Raising a lower bound with dressed operators: 8 electrons in 6 orbitals of triplet nitrous oxide

Triplet nitrous oxide (N₂O, SMILES [N-]=[N+]=O, with its heavy atoms numbered from the left). It lies in the xy plane. Bond lengths in Å: N1–N2 1.20; N2–O 1.23. We keep 8 electrons in 6 delocalized ROHF/cc-pVDZ orbitals of the triplet, named by their main parts, and freeze the other 14. Filled in the mean field: 1 = sp(N1) + sp(N2), 2 = sp(N1) − sp(N2), 3 = πz(N1–N2). Half filled: 4 = π*(N2–O) + p(N1), 5 = π*(N2–O) − p(N1). Empty: 6 = πz*(N1–N2).

Let a_p and b_p remove an up and a down electron from orbital p, and E_pq = a_p†a_q + b_p†b_q. Then H = Σ h_pq E_pq + ½ Σ (pq|rs) (E_pq E_rs − δ_qr E_ps) is defined by these rounded integrals, with h_pq = h_qp and (pq|rs) = (qp|rs) = (rs|pq). Any others are set to zero. That can drop small repulsion integrals, apart from their mean field, which we add to h. With that and the rounding, this H is only a model of the active space. Energies are in millihartree.
h11 = −3810, h22 = −3744, h33 = −3782, h44 = −2934, h55 = −3510, h66 = −3469, h12 = −70, h14 = 126, h15 = −36, h24 = −197, h25 = 43, h36 = −76, h45 = 281
(11|11) = 611, (11|22) = 430, (11|33) = 476, (11|44) = 320, (11|55) = 528, (11|66) = 485, (22|22) = 566, (22|33) = 475, (22|44) = 382, (22|55) = 450, (22|66) = 504, (33|33) = 555, (33|44) = 345, (33|55) = 481, (33|66) = 544, (44|44) = 644, (44|55) = 374, (44|66) = 384, (55|55) = 549, (55|66) = 485, (66|66) = 567
(12|12) = 128, (13|13) = 45, (14|14) = 39, (15|15) = 78, (16|16) = 50, (23|23) = 32, (24|24) = 53, (25|25) = 83, (26|26) = 50, (35|35) = 18, (36|36) = 165, (45|45) = 82, (56|56) = 20
(11|12) = 118, (11|14) = −52, (11|15) = 25, (11|24) = 37, (11|25) = −32, (11|36) = 106, (11|45) = −96, (22|12) = −70, (22|14) = −22, (22|15) = −43, (22|24) = 61, (22|25) = 68, (22|36) = −73, (33|14) = −31, (33|24) = 52, (33|45) = −52, (44|12) = −48, (44|14) = 70, (44|24) = −81, (44|25) = −16, (44|36) = −37, (44|45) = 91, (55|12) = 56, (55|14) = −31, (55|15) = 19, (55|24) = 40, (55|25) = −31, (55|36) = 67, (55|45) = −80, (66|14) = −25, (66|24) = 44, (66|25) = 18, (66|36) = −20, (66|45) = −32
(12|25) = −78, (12|36) = 115, (12|45) = −70, (13|16) = 38, (13|26) = 35, (14|15) = −24, (14|24) = −28, (14|25) = −23, (14|45) = 34, (15|24) = −21, (15|36) = 29, (16|23) = 27, (23|26) = −16, (23|56) = −15, (24|25) = 15, (24|45) = −36, (25|36) = −71, (25|45) = 34, (36|45) = −69

E₀ is the lowest energy of this finite-basis H for 8 electrons with total spin 1. ⟨H⟩ is linear in the moments γ_pq = ⟨E_pq⟩ and Γ(pq|rs) = ⟨E_pq E_rs⟩ − δ_qr γ_ps, the spin-free one- and two-electron reduced density matrices (RDMs). As H is real, we can take the state to be real, with γ_pq = γ_qp and Γ(pq|rs) = Γ(rs|pq) = Γ(qp|sr). Minimizing ⟨H⟩ over all values of the moments that meet a chosen set of necessary conditions is a semidefinite program, and gives a lower bound (the variational 2-RDM method, or bootstrap).

Our operators are the excitations E_pq, the triplet excitations M_pq = √6 b_p†a_q, the singlet pairs S_pq = b_q a_p + b_p a_q, the triplet pairs T_pq = √6 a_q a_p, the hole pairs S† and T†, and c_p = √2 a_p and c†. The square roots only clear fractions. Averaging a state over all directions of its spin leaves γ and Γ unchanged, so we always do so, for trial states too. Then γ and Γ determine the averages of our operators' products. Normal ordering gives
⟨E_pq†E_rs⟩ = δ_pr γ_qs + Γ(qp|rs)
⟨M_pq†M_rs⟩ = 3δ_pr γ_qs − Γ(qp|rs) − 2Γ(qs|rp)
⟨S_pq†S_rs⟩ = Γ(pr|qs) + Γ(ps|qr)
⟨T_pq†T_rs⟩ = Γ(pr|qs) − Γ(ps|qr)

The N-representability conditions that we impose are:
- Sum rules, two for the number of electrons and one for the total spin: Σ γ_pp = 8, Σ_r Γ(pq|rr) = 7γ_pq and Σ Γ(pq|qp) = −20.
- Box bounds: 0 ≤ γ_pp ≤ 2, 0 ≤ Γ(pp|qq) ≤ 4, and any other γ is within ±1 and Γ within ±2.
- ⟨A†A⟩ ≥ 0 for each single operator A above.
- The square O†O has ⟨O†O⟩ ≥ 0 for every real combination O of the operators in a chosen basis, so that their moment matrix ⟨A†B⟩ is positive semidefinite. It has a block for each type of operator, and the constant 1 counts as type E. Complete blocks give the P (S, T), Q (S†, T†) and G (E, M) conditions.

This H is small enough to diagonalize, so we do that first. To make a trial state, we take the main kets of the exact lowest state, and optimize and round their amplitudes. This trial state, which we don't normalize, gives an upper bound. In its kets, pq creates the singlet pair a_p†b_q† + a_q†b_p†, pp creates a_p†b_p†, and a lone p creates a_p†.
ψ = 50|11 22 33 4 5⟩ − 9|11 22 66 4 5⟩ + 3|11 36 55 2 4⟩ − 2|11 33 55 2 4⟩ − 2|11 33 66 4 5⟩ + |22 33 44 1 5⟩ + |22 33 55 1 4⟩ − |22 33 66 4 5⟩ − |22 36 55 1 4⟩
Its energy is U ≈ −17279.451, and its correlation energy, counted from its first ket, is 42. The orbitals hold 2.00, 1.99, 1.93, 1.00, 1.01 and 0.07 electrons. By the gap we mean U minus the lower bound, and by a gain or loss a rise or fall of the lower bound. We also solve with complete blocks beforehand, and use that bound and E₀ to judge our progress and decide when to stop.

We start with these operators in the basis:
Complete blocks: S†, T†
The bound is then −17565.0.

The solver's cost grows with the size of the moment matrix, so here we add dressed operators: fixed combinations of up to 4 terms, each of which takes only one row. To find candidates, we take the matrix that each block would have if it were complete, as 1 − θ times its value at the minimizer plus θ times its value in ψ. We search it for small submatrices with a negative eigenvalue, and round the lowest eigenvectors of the most promising. There are three ways to use each: imposing only its own square, adding it to the basis as one operator, so that it can mix with the others in its block, and adding each of its terms separately. Each way includes the one before. At each step we try each candidate as one operator, and keep the one that gains most. Afterwards we compare the three ways for the winner and a random sample of the others. Choices are made before rounding, and ties or very near ties are broken arbitrarily. Gains, losses and computed bounds follow from the rounded gaps, so a very small gain or loss shows as zero. Moments, matrix entries, weights and other diagnostics are each rounded from unrounded values, so they can disagree in the last digits, or show as zero when small. Numbers are computed in floating point unless they are called proved. Proved bounds are rounded outwards, and the windows between them come from the printed numbers, as do percentages. By the minimizer we mean the optimal moments, taken near their analytic centre if they aren't unique.

The dual solution is a certificate: it writes ⟨H⟩ as the bound plus nonnegative terms, such as weighted squares. A term's slack is its value in ψ, so the slacks add up to the gap and show where the bound, or ψ, falls short. In a tight certificate, an operator's square can therefore have a large weight only if the operator nearly annihilates ψ. A certificate's split into squares isn't unique, so squares that we quote in different places can come from different splits. If a square averages to −v at the minimizer, forcing it up to zero should raise the bound by about kv²/2, where k is its stiffness. A new operator often gains more than that, since it allows other squares too. One extra solve gives the stiffness of every square: 1/k = gᵀ(∇²Φ)⁻¹g, where g is the gradient of that average with respect to the independent moments, and Φ = −μ Σ log det is the interior-point solver's barrier, summed over the blocks and scalar inequalities, at the central path's point with μ = gap/200.

Step 1. The gap is 285.5. We try 11 candidates, and show 4.
The minimizer has Γ(56|56) = −0.53 (0.00 in ψ; coefficient 20 in ⟨H⟩, counting every term with this moment) and Γ(55|66) = 0.81 (0.08 in ψ). For A = M56, B = M65 and C = M64,
⟨A†A⟩ = 3γ66 − 2Γ(55|66) − Γ(56|65) = 0
⟨A†B⟩ = −3Γ(56|56) = 1.60, ⟨B†B⟩ = 3γ55 − 2Γ(55|66) − Γ(56|65) = 2.17
⟨A†C⟩ = −3Γ(46|56) = 0.98, ⟨B†C⟩ = 3γ45 − 2Γ(45|66) − Γ(46|65) = −2.53, ⟨C†C⟩ = 3γ44 − 2Γ(44|66) − Γ(46|64) = 2.31
So O = A − 0.8B − 0.7C has ⟨O†O⟩ = −4.2, against 3.4 in ψ.
θ | O | ⟨O†O⟩ | in ψ | k | kv²/2 | gain from its square | as one operator | as separate terms
0 | E45 + 0.8 E44 − 0.8 E66 − 0.7 E63 | −4.0 | 1.6 | 8.8 | 70 | 29.3 | 29.3 | 32.8
0.7 | E36 − 0.9 E54 + 0.6 E66 + 0.3 E63 | −2.8 | 0.09 | 20 | 78 | 40.2 | 40.2 | 55.3
0 | M56 − 0.8 M65 − 0.7 M64 | −4.2 | 3.4 | 0.46 | 4.1 | 3.6 | 3.6 | 4.8
0.7 | M56 + 0.7 M46 + 0.2 M43 − 0.2 M65 | −1.7 | 0.38 | 4.5 | 6.5 | 6.3 | 6.3 | 14.7
We keep E36 − 0.9 E54 + 0.6 E66 + 0.3 E63. To see why E36 and E63 go together, note that E36|11 22 66 4 5⟩ = E63|11 22 33 4 5⟩. These kets have amplitudes −9 and 50 in ψ, so they cancel in E36 + 0.18 E63. Its square averages to 0.016 in ψ, against 0.077 for E36 alone.

Step 2. The gap is 245.3. We try 15 candidates, and show 4.
Slack in each block or other part of the certificate, leaving out any that rounds to zero: single operators 3, E 1, S† 80, T† 161.
Terms with most slack, taking at most one from each block: the square of T35† − 0.44 T56† + 0.42 T46† + 0.39 T23† + … with weight 80 has 87; the square of S33† − 0.74 S36† + 0.56 S66† + 0.28 S11† + … with weight 60 has 31.
The minimizer has Γ(36|45) = 0.57 (0.00 in ψ; coefficient −138 in ⟨H⟩) and Γ(46|65) = 0.30 (0.00 in ψ; coefficient 0 in ⟨H⟩). For A = T56, B = T46, C = T34 and D = T23,
⟨A†A⟩ = Γ(55|66) − Γ(56|65) = 0.88828
⟨A†B⟩ = Γ(45|66) − Γ(46|65) = −0.38646, ⟨B†B⟩ = Γ(44|66) − Γ(46|64) = 0.86007
⟨A†C⟩ = Γ(35|46) − Γ(36|45) = −0.84529, ⟨B†C⟩ = Γ(34|46) − Γ(36|44) = −0.70215, ⟨C†C⟩ = Γ(33|44) − Γ(34|43) = 2.9778
⟨A†D⟩ = Γ(25|36) − Γ(26|35) = 0.6703, ⟨B†D⟩ = Γ(24|36) − Γ(26|34) = 0.0867, ⟨C†D⟩ = Γ(23|34) − Γ(24|33) = 0.2368, ⟨D†D⟩ = Γ(22|33) − Γ(23|32) = 4.796
So O = A + 0.88B + 0.5C − 0.18D has ⟨O†O⟩ = −0.00059, against 1.1 in ψ.
θ | O | ⟨O†O⟩ | in ψ | k | kv²/2 | gain from its square | as one operator | as separate terms
0.7 | E36 − 0.8 E45 − 0.6 E54 + 0.3 E63 | −1.6 | 0.05 | 52 | 67 | 32.4 | 41.3 | 46.0
0 | M56 − 0.9 M65 + 0.7 M46 + 0.4 M43 | −3.7 | 3.0 | 0.34 | 2.3 | 2.7 | 2.7 | 3.4
0.7 | S55 + 0.7 S66 | −1.6 | 0.10 | 2.4 | 3.1 | 3.0 | 3.0 | 3.1
0 | T56 + 0.88 T46 + 0.5 T34 − 0.18 T23 | −0.00059 | 1.1 | 11 | <0.1 | 0.0 | 0.0 | 0.0
We keep E36 − 0.8 E45 − 0.6 E54 + 0.3 E63.

Step 3. The gap is 204.0. We try 14 candidates, and show 5.
The minimizer has Γ(36|55) = −0.67 (−0.01 in ψ; coefficient 134 in ⟨H⟩) and Γ(36|44) = 0.59 (−0.01 in ψ; coefficient −74 in ⟨H⟩). For A = E36, B = E55, C = E44 and D = E63,
⟨A†A⟩ = γ66 + Γ(36|63) = 0.30
⟨A†B⟩ = Γ(36|55) = −0.67, ⟨B†B⟩ = γ55 + Γ(55|55) = 0.64
⟨A†C⟩ = Γ(36|44) = 0.59, ⟨B†C⟩ = Γ(44|55) = 0.41, ⟨C†C⟩ = γ44 + Γ(44|44) = 1.47
⟨A†D⟩ = Γ(36|36) = −0.25, ⟨B†D⟩ = Γ(36|55) = −0.67, ⟨C†D⟩ = Γ(36|44) = 0.59, ⟨D†D⟩ = γ33 + Γ(36|63) = 1.36
So O = A + 0.9B − 0.6C + 0.6D has ⟨O†O⟩ = −2.0, against 0.44 in ψ.
θ | O | ⟨O†O⟩ | in ψ | k | kv²/2 | gain from its square | as one operator | as separate terms
0 | E56 + E65 | −1.4 | 1.0 | 6.1 | 6.0 | 5.0 | 5.0 | 5.0
0.7 | E36 − 0.8 E44 + 0.8 E55 − 0.7 E45 | −2.0 | 0.08 | 32 | 64 | 48.1 | 76.0 | 94.8
0 | E36 + 0.8 E55 − 0.5 E44 | −0.90 | 0.17 | 60 | 24 | 26.4 | 60.0 | 84.9
0 | E36 + 0.9 E55 − 0.6 E44 + 0.6 E63 | −2.0 | 0.44 | 17 | 34 | 34.2 | 62.7 | 89.3
0 | T45 + 0.2 T24 + 0.2 T25 + 0.1 T14 | −0.078 | 2.3 | 17 | 0.1 | 0.2 | 0.2 | 0.2
We keep E36 − 0.8 E44 + 0.8 E55 − 0.7 E45. Note that E44|11 22 33 4 5⟩ = E55|11 22 33 4 5⟩. So this ket of ψ is annihilated by E44 − E55. Its square averages to 0.010 in ψ, against 1.0 for E44 alone.

Step 4. The gap is 128.0. We try 17 candidates, and show 5.
The minimizer has Γ(56|56) = −0.60 (0.00 in ψ; coefficient 20 in ⟨H⟩), Γ(45|55) = −0.38 (0.00 in ψ; coefficient −160 in ⟨H⟩), Γ(44|55) = 1.10, Γ(45|54) = −0.86, Γ(46|56) = −0.22, Γ(55|55) = 0 and Γ(66|66) = 0. For O = S55 + 0.9 S66 + 0.6 S45,
⟨O†O⟩ = 2Γ(55|55) + 1.62Γ(66|66) + 0.36[Γ(44|55) + Γ(45|54)] + 3.6Γ(56|56) + 2.4Γ(45|55) + 2.16Γ(46|56) = 0.00 + 0.00 + 0.09 − 2.16 − 0.91 − 0.48 = −3.46, against 0.15 in ψ.
θ | O | ⟨O†O⟩ | in ψ | k | kv²/2 | gain from its square | as one operator | as separate terms
0 | E66 − 0.9 E45 − 0.9 E54 − 0.9 E55 | −3.1 | 0.83 | 2.4 | 12 | 7.4 | 14.3 | 17.1
0 | E36 − 0.8 E25 − 0.5 E52 + 0.5 E63 | −1.1 | 0.31 | 53 | 32 | 26.6 | 41.2 | 54.2
0 | M56 − 0.8 M65 + 0.4 M46 − 0.4 M64 | −3.8 | 2.4 | 0.24 | 1.7 | 2.2 | 2.2 | 4.2
0 | S55 + S66 | −2.4 | 0.17 | 0.53 | 1.5 | 2.0 | 2.0 | 2.0
0 | S55 + 0.9 S66 + 0.6 S45 | −3.5 | 0.15 | 0.51 | 3.1 | 2.8 | 2.8 | 8.5
We keep E36 − 0.8 E25 − 0.5 E52 + 0.5 E63. Since E25 puts an electron into the nearly full sp(N1) − sp(N2), it nearly annihilates ψ, and its square averages to only 0.010 there.

Step 5. The gap is 86.8. We try 15 candidates, and show 5.
Slack by part: single operators 2, E 7, S† 34, T† 44.
The minimizer has Γ(45|66) = 0.39 (0.00 in ψ; coefficient −64 in ⟨H⟩) and Γ(15|66) = −0.22 (0.00 in ψ; coefficient 0 in ⟨H⟩). For A = T56, B = T46 and C = T16,
⟨A†A⟩ = Γ(55|66) − Γ(56|65) = 0.50
⟨A†B⟩ = Γ(45|66) − Γ(46|65) = 0.46, ⟨B†B⟩ = Γ(44|66) − Γ(46|64) = 0.49
⟨A†C⟩ = Γ(15|66) − Γ(16|65) = −0.36, ⟨B†C⟩ = Γ(14|66) − Γ(16|64) = 0.09, ⟨C†C⟩ = Γ(11|66) − Γ(16|61) = 0.61
So O = A − 0.9B + 0.6C has ⟨O†O⟩ = −0.24, against 0.29 in ψ.
θ | O | ⟨O†O⟩ | in ψ | k | kv²/2 | gain from its square | as one operator | as separate terms
0 | E45 + 0.9 E44 + 0.7 E54 − 0.7 E66 | −2.8 | 0.79 | 4.6 | 18 | 11.9 | 16.5 | 37.7
0.7 | E45 + 0.8 E54 − 0.8 E66 + 0.5 E44 | −2.2 | 0.29 | 8.3 | 20 | 14.3 | 28.5 | 37.7
0.7 | M56 + 0.9 M46 − 0.4 M35 − 0.3 M65 | −2.4 | 0.47 | 2.2 | 6.3 | 3.2 | 3.2 | 4.5
0 | S66 + 0.9 S45 | −1.4 | 0.14 | 11 | 11 | 5.0 | 5.0 | 5.0
0 | T56 − 0.9 T46 + 0.6 T16 | −0.24 | 0.29 | 4.8 | 0.1 | 0.4 | 0.4 | 0.4
We keep E45 + 0.8 E54 − 0.8 E66 + 0.5 E44.

Step 6. The gap is 58.3. We try 15 candidates, and show 6.
Terms with most slack: the square of T13† − 0.91 T35† − 0.63 T23† + 0.61 T34† + … with weight 23 has 17; the square of E36 + 0.28 E63 − 0.23 E66 + 0.17 E55 + … with weight 126 has 9.
The minimizer has Γ(46|56) = −0.46 (0.00 in ψ; coefficient 0 in ⟨H⟩) and Γ(56|56) = −0.51 (0.00 in ψ; coefficient 20 in ⟨H⟩). For A = M56, B = M65, C = M46 and D = M64,
⟨A†A⟩ = 3γ66 − 2Γ(55|66) − Γ(56|65) = 0.07
⟨A†B⟩ = −3Γ(56|56) = 1.54, ⟨B†B⟩ = 3γ55 − 2Γ(55|66) − Γ(56|65) = 2.44
⟨A†C⟩ = −2Γ(45|66) − Γ(46|65) = −0.68, ⟨B†C⟩ = −3Γ(46|56) = 1.38, ⟨C†C⟩ = 3γ66 − 2Γ(44|66) − Γ(46|64) = 0.38
⟨A†D⟩ = −3Γ(46|56) = 1.38, ⟨B†D⟩ = 3γ45 − 2Γ(45|66) − Γ(46|65) = −1.29, ⟨C†D⟩ = −3Γ(46|46) = −0.86, ⟨D†D⟩ = 3γ44 − 2Γ(44|66) − Γ(46|64) = 3.04
So O = A − 0.7B + 0.6C − 0.4D has ⟨O†O⟩ = −3.7, against 2.0 in ψ.
θ | O | ⟨O†O⟩ | in ψ | k | kv²/2 | gain from its square | as one operator | as separate terms
0 | E56 − 0.9 E46 + 0.4 E64 | −1.5 | 0.22 | 0.91 | 1.0 | 0.3 | 0.3 | 3.0
0 | E56 + 0.4 E64 | −0.23 | 0.19 | 150 | 4.0 | 1.6 | 1.6 | 2.6
0 | M56 − 0.7 M65 + 0.6 M46 − 0.4 M64 | −3.7 | 2.0 | 0.54 | 3.7 | 1.0 | 1.0 | 2.8
0 | S66 + 0.9 S45 | −1.3 | 0.14 | 8.7 | 7.4 | 2.2 | 2.2 | 2.2
0.7 | S66 + 0.7 S45 + 0.7 S55 + 0.1 S33 | −2.5 | 0.06 | 3.6 | 11 | 3.1 | 3.1 | 3.2
0 | T46 + 0.9 T56 + 0.1 T13 − 0.1 T35 | −0.29 | 0.28 | 0.88 | <0.1 | 0.0 | 0.0 | 0.0
We keep S66 + 0.7 S45 + 0.7 S55 + 0.1 S33. Note that S66|11 22 66 4 5⟩ = S33|11 22 33 4 5⟩. These kets have amplitudes −9 and 50 in ψ, so they cancel in S66 + 0.18 S33. Its square averages to 0.0082 in ψ, against 0.13 for S66 alone.

Step 7. The gap is 55.2. We try 14 candidates, and show 6.
Slack by part: single operators 1, E 13, S† 11, T† 30.
The minimizer has Γ(46|65) = 0.67 (0.00 in ψ; coefficient 0 in ⟨H⟩), γ44 = 1.03, γ55 = 1.07, γ66 = 0.13, Γ(44|55) = 1.01, Γ(45|45) = −0.03, Γ(45|54) = −0.81, Γ(45|66) = 0.06 and Γ(66|66) = 0.13. For O = M66 + 0.4 M45 + 0.4 M54,
⟨O†O⟩ = [3γ66 − 3Γ(66|66)] + 0.16[3γ55 − 2Γ(44|55) − Γ(45|54)] + 0.16[3γ44 − 2Γ(44|55) − Γ(45|54)] − 1.6[Γ(45|66) + 2Γ(46|65)] − 0.96Γ(45|45) = 0.00 + 0.32 + 0.30 − 2.24 + 0.03 = −1.59, against 0.66 in ψ.
θ | O | ⟨O†O⟩ | in ψ | k | kv²/2 | gain from its square | as one operator | as separate terms
0 | E36 − 0.7 E54 + 0.3 E51 | −0.26 | 0.15 | 95 | 3.2 | 3.1 | 14.4 | 19.4
0 | M66 + 0.4 M45 + 0.4 M54 | −1.6 | 0.66 | 0.25 | 0.3 | 0.2 | 0.2 | 0.2
0 | S46 − S56 | −1.3 | 0.08 | 0.67 | 0.6 | 0.2 | 0.2 | 0.2
0 | S36 − S66 + 0.5 S44 − 0.2 S33 | −0.74 | 0.034 | 13 | 3.6 | 3.3 | 4.3 | 6.6
0 | T46 + 0.9 T56 | −0.52 | 0.21 | 0.77 | 0.1 | 0.1 | 0.1 | 0.1
0 | T46 + T56 + 0.1 T13 | −0.61 | 0.28 | 0.64 | 0.1 | 0.1 | 0.1 | 0.1
We keep E36 − 0.7 E54 + 0.3 E51.

Step 8. The gap is 40.8. We try 13 candidates, and show 5.
Terms with most slack: the square of T35† − 0.97 T16† − 0.6 T34† − 0.42 T13† + … with weight 19 has 8; the square of E36 − 0.51 E66 + 0.44 E45 + 0.38 E44 + … with weight 35 has 7; the square of S11† + 0.89 S22† + 0.85 S33† + 0.42 S66† + … with weight 32 has 5.
The minimizer has Γ(46|65) = 0.53 (0.00 in ψ; coefficient 0 in ⟨H⟩), γ66 = 0.23, Γ(16|61) = −0.23, Γ(16|64) = −0.08, Γ(16|65) = 0.17, Γ(46|64) = −0.23 and Γ(56|65) = −0.23. For O = E46 − E56 + 0.4 E16,
⟨O†O⟩ = [γ66 + Γ(46|64)] + [γ66 + Γ(56|65)] + 0.16[γ66 + Γ(16|61)] − 2Γ(46|65) + 0.8Γ(16|64) − 0.8Γ(16|65) = 0.00 + 0.00 + 0.00 − 1.06 − 0.06 − 0.14 = −1.26, against 0.07 in ψ.
θ | O | ⟨O†O⟩ | in ψ | k | kv²/2 | gain from its square | as one operator | as separate terms
0 | E46 − E56 | −1.1 | 0.07 | 0.54 | 0.3 | 0.2 | 0.2 | 0.2
0 | E46 − E56 + 0.4 E16 | −1.3 | 0.07 | 0.44 | 0.4 | 0.2 | 0.2 | 1.3
0 | E15 − 0.8 E44 + 0.6 E66 + 0.3 E33 | −0.59 | 0.040 | 43 | 7.5 | 6.3 | 10.3 | 19.9
0 | S44 + 0.8 S45 | −0.60 | 0.007 | 19 | 3.4 | 2.8 | 2.8 | 3.1
0 | T56 + 0.8 T46 + 0.5 T16 | −0.24 | 0.25 | 1.0 | <0.1 | 0.0 | 0.0 | 0.0
We keep E15 − 0.8 E44 + 0.6 E66 + 0.3 E33. The sum E33 + E66 counts the electrons in πz(N1–N2) and πz*(N1–N2) together, and that number fluctuates much less than its parts: its variance is 0.0076 in ψ, against 0.13 for E33 alone.

Step 9. The gap is 30.5. We try 10 candidates, and show 4.
Slack by part: single operators 2.0, E 7.9, S 0.1, S† 10.4, T† 10.1.
Terms with most slack: the square of S33† + 0.99 S11† + 0.9 S22† + 0.47 S66† + … with weight 28 has 6; the square of E36 − 0.28 E25 − 0.27 E66 − 0.21 E54 + … with weight 118 has 5.
The minimizer has Γ(56|65) = −0.18 (−0.04 in ψ; coefficient 20 in ⟨H⟩) and Γ(26|65) = −0.06 (0.00 in ψ; coefficient 0 in ⟨H⟩). For A = E56, B = E26 and C = E34,
⟨A†A⟩ = γ66 + Γ(56|65) = 0
⟨A†B⟩ = Γ(26|65) = −0.06, ⟨B†B⟩ = γ66 + Γ(26|62) = 0
⟨A†C⟩ = Γ(34|65) = −0.08, ⟨B†C⟩ = Γ(26|43) = 0.00, ⟨C†C⟩ = γ44 + Γ(34|43) = 0.06
So O = A + 0.7B + 0.5C has ⟨O†O⟩ = −0.15, against 0.045 in ψ.
θ | O | ⟨O†O⟩ | in ψ | k | kv²/2 | gain from its square | as one operator | as separate terms
0 | E56 + 0.7 E26 + 0.5 E34 | −0.15 | 0.045 | 27 | 0.3 | 0.4 | 0.4 | 0.7
0 | S66 − 0.7 S36 + 0.3 S33 | −0.45 | 0.078 | 20 | 2.0 | 2.2 | 2.3 | 3.1
0.7 | S66 − 0.5 S36 − 0.4 S44 + 0.2 S33 | −0.47 | 0.017 | 20 | 2.2 | 2.2 | 3.2 | 4.8
0.7 | S66 − 0.7 S36 + 0.2 S33 | −0.41 | 0.022 | 26 | 2.2 | 2.6 | 2.6 | 3.1
We keep S66 − 0.5 S36 − 0.4 S44 + 0.2 S33. Since S36 takes an electron from the nearly empty πz*(N1–N2), it nearly annihilates ψ, and its square averages to only 0.019 there.

Step 10. The gap is 27.25. We try 12 candidates, and show 4.
The minimizer has Γ(46|65) = −0.47 (0.00 in ψ; coefficient 0 in ⟨H⟩), Γ(66|66) = 0.17 (0.07 in ψ), γ55 = 1.01, γ66 = 0.18, Γ(44|55) = 1.08, Γ(45|54) = −0.87 and Γ(45|66) = −0.04. For O = M66 − 0.5 M45,
⟨O†O⟩ = [3γ66 − 3Γ(66|66)] + 0.25[3γ55 − 2Γ(44|55) − Γ(45|54)] + [Γ(45|66) + 2Γ(46|65)] = 0.03 + 0.44 − 0.98 = −0.51, against 0.53 in ψ.
θ | O | ⟨O†O⟩ | in ψ | k | kv²/2 | gain from its square | as one operator | as separate terms
0 | E46 + E56 | −0.91 | 0.070 | 0.34 | 0.14 | 0.03 | 0.03 | 0.03
0 | E45 + 0.9 E44 + 0.5 E54 − 0.4 E33 | −0.18 | 0.046 | 56 | 0.91 | 0.86 | 2.65 | 8.25
0 | M66 + 0.4 M36 − 0.4 M45 − 0.4 M54 | −1.2 | 0.69 | 0.13 | 0.09 | 0.02 | 0.02 | 1.20
0 | M66 − 0.5 M45 | −0.51 | 0.53 | 0.33 | 0.04 | 0.01 | 0.01 | 0.02
We keep E45 + 0.9 E44 + 0.5 E54 − 0.4 E33. Note that E44|11 22 33 4 5⟩ = 0.5 E33|11 22 33 4 5⟩. So this ket of ψ is annihilated by E44 − 0.5 E33. Its square averages to 0.033 in ψ, against 1.0 for E44 alone.

Step 11. The gap is 24.60. We try 11 candidates, and show 5.
The minimizer has Γ(46|65) = 0.45 (0.00 in ψ; coefficient 0 in ⟨H⟩), Γ(44|66) = 0.14, Γ(45|66) = 0.00, Γ(46|64) = −0.14, Γ(55|66) = 0.14 and Γ(56|65) = −0.14. For O = T46 + T56,
⟨O†O⟩ = [Γ(44|66) − Γ(46|64)] + [Γ(55|66) − Γ(56|65)] + 2[Γ(45|66) − Γ(46|65)] = 0.28 + 0.28 − 0.90 = −0.34, against 0.23 in ψ.
θ | O | ⟨O†O⟩ | in ψ | k | kv²/2 | gain from its square | as one operator | as separate terms
0.7 | M36 + 0.8 M66 + 0.5 M33 − 0.2 M63 | −0.80 | 0.007 | 10 | 3.2 | 3.91 | 3.91 | 3.99
0.7 | M36 − 0.2 M63 | −0.23 | 0.003 | 42 | 1.1 | 1.07 | 1.07 | 1.20
0 | S46 − S56 | −0.91 | 0.077 | 0.30 | 0.12 | 0.03 | 0.03 | 0.03
0 | T46 + T56 − 0.1 T35 | −0.37 | 0.26 | 0.30 | 0.02 | 0.00 | 0.00 | 0.00
0 | T46 + T56 | −0.34 | 0.23 | 0.30 | 0.02 | 0.00 | 0.00 | 0.00
We keep M36 + 0.8 M66 + 0.5 M33 − 0.2 M63. The sum M33 + M66 is √6 times the spin-lowering operator of πz(N1–N2) and πz*(N1–N2) together, whose spins largely cancel: its square averages to 0 in ψ, against 0.023 for M33 alone.

Step 12. The gap is 20.69. We try 11 candidates, and show 5.
θ | O | ⟨O†O⟩ | in ψ | k | kv²/2 | gain from its square | as one operator | as separate terms
0 | E56 − 0.9 E23 | −0.10 | 0.021 | 140 | 0.70 | 0.77 | 0.77 | 0.82
0 | E35 + 0.7 E34 | −0.084 | 0.056 | 130 | 0.46 | 0.33 | 0.33 | 0.33
0 | E26 + 0.1 E62 | −0.018 | 0.010 | 2300 | 0.37 | 0.44 | 0.44 | 0.59
0 | S46 − S56 | −0.30 | 0.077 | 0.20 | 0.01 | 0.01 | 0.01 | 0.01
0 | T46 + T56 + 0.3 T26 − 0.1 T35 | −0.0069 | 0.27 | 0.21 | <0.01 | 0.00 | 0.00 | 0.00
We keep E56 − 0.9 E23.

Step 13. The gap is 19.92. We try 10 candidates, and show 4.
Terms with most slack: the square of E36 − 0.33 E25 − 0.26 E45 + 0.23 E63 + … with weight 219 has 5; the square of S11† + 0.93 S22† + 0.44 S55† + 0.36 S44† + … with weight 57 has 3.0; the square of T24† − 0.53 T15† − 0.23 T14† − 0.14 T12† + … with weight 48 has 1.6.
θ | O | ⟨O†O⟩ | in ψ | k | kv²/2 | gain from its square | as one operator | as separate terms
0 | E46 − E56 | −1.8 | 0.07 | 0.28 | 0.45 | 0.13 | 0.26 | 0.43
0 | E26 + 0.1 E62 | −0.022 | 0.010 | 2200 | 0.53 | 0.60 | 0.60 | 0.70
0 | E24 + 0.8 E66 − 0.7 E55 + 0.3 E33 | −0.32 | 0.042 | 18 | 0.92 | 1.44 | 1.89 | 4.22
0 | M66 + 0.7 M45 | −1.3 | 1.0 | 0.14 | 0.12 | 0.04 | 0.09 | 0.88
We keep E24 + 0.8 E66 − 0.7 E55 + 0.3 E33. Note that E55|11 22 33 4 5⟩ = 0.5 E33|11 22 33 4 5⟩. So this ket of ψ is annihilated by E55 − 0.5 E33. Its square averages to 0.050 in ψ, against 1.0 for E55 alone.

Step 14. The gap is 18.03. We try 9 candidates, and show 6.
Slack by part: single operators 1.0, E 7.2, M 0.1, S 0.3, S† 5.5, T† 3.9.
θ | O | ⟨O†O⟩ | in ψ | k | kv²/2 | gain from its square | as one operator | as separate terms
0 | E46 − E56 | −1.7 | 0.07 | 0.20 | 0.29 | 0.12 | 0.16 | 0.29
0 | E26 + 0.1 E62 | −0.016 | 0.010 | 2200 | 0.28 | 0.33 | 0.36 | 0.45
0 | M36 − 0.2 M63 | −0.087 | 0.0028 | 68 | 0.26 | 0.32 | 0.50 | 0.69
0 | M66 + 0.7 M45 | −1.1 | 1.0 | 0.10 | 0.06 | 0.06 | 0.09 | 0.85
0.7 | M66 + 0.4 M33 + 0.2 M45 + 0.2 M54 | −0.93 | 0.17 | 0.31 | 0.13 | 0.08 | 0.08 | 0.90
0 | T46 + T56 | −1.2 | 0.23 | 0.20 | 0.14 | 0.08 | 0.08 | 0.08
We keep M36 − 0.2 M63.

Step 15. The gap is 17.53. We try 9 candidates, and show 5.
θ | O | ⟨O†O⟩ | in ψ | k | kv²/2 | gain from its square | as one operator | as separate terms
0 | E46 − E56 | −1.7 | 0.07 | 0.19 | 0.27 | 0.10 | 0.18 | 0.31
0 | E26 + 0.1 E62 | −0.021 | 0.010 | 2200 | 0.49 | 0.49 | 0.49 | 0.56
0.7 | M46 + M56 | −1.1 | 0.21 | 0.19 | 0.11 | 0.06 | 0.06 | 0.06
0 | M66 + 0.6 M45 | −1.2 | 0.75 | 0.13 | 0.09 | 0.05 | 0.09 | 0.39
0.7 | M66 + 0.2 M45 + 0.2 M54 | −1.0 | 0.18 | 0.30 | 0.15 | 0.07 | 0.08 | 0.40
We keep E26 + 0.1 E62.

Step 16. The gap is 17.04. We try 9 candidates, and show 4.
θ | O | ⟨O†O⟩ | in ψ | k | kv²/2 | gain from its square | as one operator | as separate terms
0 | E56 + 0.9 E26 | −0.033 | 0.038 | 230 | 0.13 | 0.25 | 0.41 | 0.48
0 | E56 − 0.8 E13 | −0.031 | 0.040 | 260 | 0.12 | 0.20 | 0.54 | 0.65
0.7 | M66 + 0.4 M33 + 0.2 M45 + 0.2 M54 | −0.71 | 0.17 | 0.40 | 0.10 | 0.02 | 0.03 | 0.35
0 | M66 + 0.5 M45 | −0.59 | 0.53 | 0.25 | 0.04 | 0.01 | 0.03 | 0.32
We keep E56 − 0.8 E13.

With 16 dressed operators, the bound is −17295.95 and the gap is 16.50. We stop here to keep the program small. The operators' squares alone would leave a gap of 126.3, and their separate terms (28 operators) would leave 12.40.
For comparison, a greedy search with up to 16 plain operators, which also adds many operators at once and prunes them, picks these, with the gap after each: the constant, E36, E45, E52, E54, E55 and E63 → 96.4; E44 → 56.8; E51 → 47.1; E25 → 37.3; E21 → 27.85; E15 → 21.63; E66 → 18.87; E22 → 17.32; M36 and M63 → 15.73.

Completing every block, which gives all of P, Q and G, would leave a gap of 5.71. Adding the T1 and T2 conditions as well, ⟨O†O + OO†⟩ ≥ 0 for every cubic O, would leave 1.380.

The sum-of-squares certificate for the conditions that we chose, rounded to rational numbers and verified in exact arithmetic, proves E₀ ≥ −17295.96. These are some of its main squares:
weight | operator | slack
246 | E36 − 0.31 E25 + 0.22 E63 − 0.22 E45 + … | 4.3
110 | S11† + 0.45 S22† + 0.13 S55† + 0.11 S66† + … | 1.5
69 | T23† + 0.53 T16† − 0.5 T26† − 0.09 T34† + … | 0.3
59 | S22† + 0.32 S55† + 0.19 S44† − 0.11 S36† + … | 0.4
47 | T24† − 0.4 T14† + 0.29 T25† + 0.1 T45† | 1.3
38 | E44 + 0.93 E45 − 0.34 E33 + 0.27 E54 + … | 1.1

With the trial state, we have proved −17295.96 ≤ E₀ ≤ −17279.45, a window of 16.51, or 39% of ψ's correlation energy. Our earlier diagonalization gave E₀ ≈ −17280.31, so the lower bound is off by 15.65 and the upper by 0.86.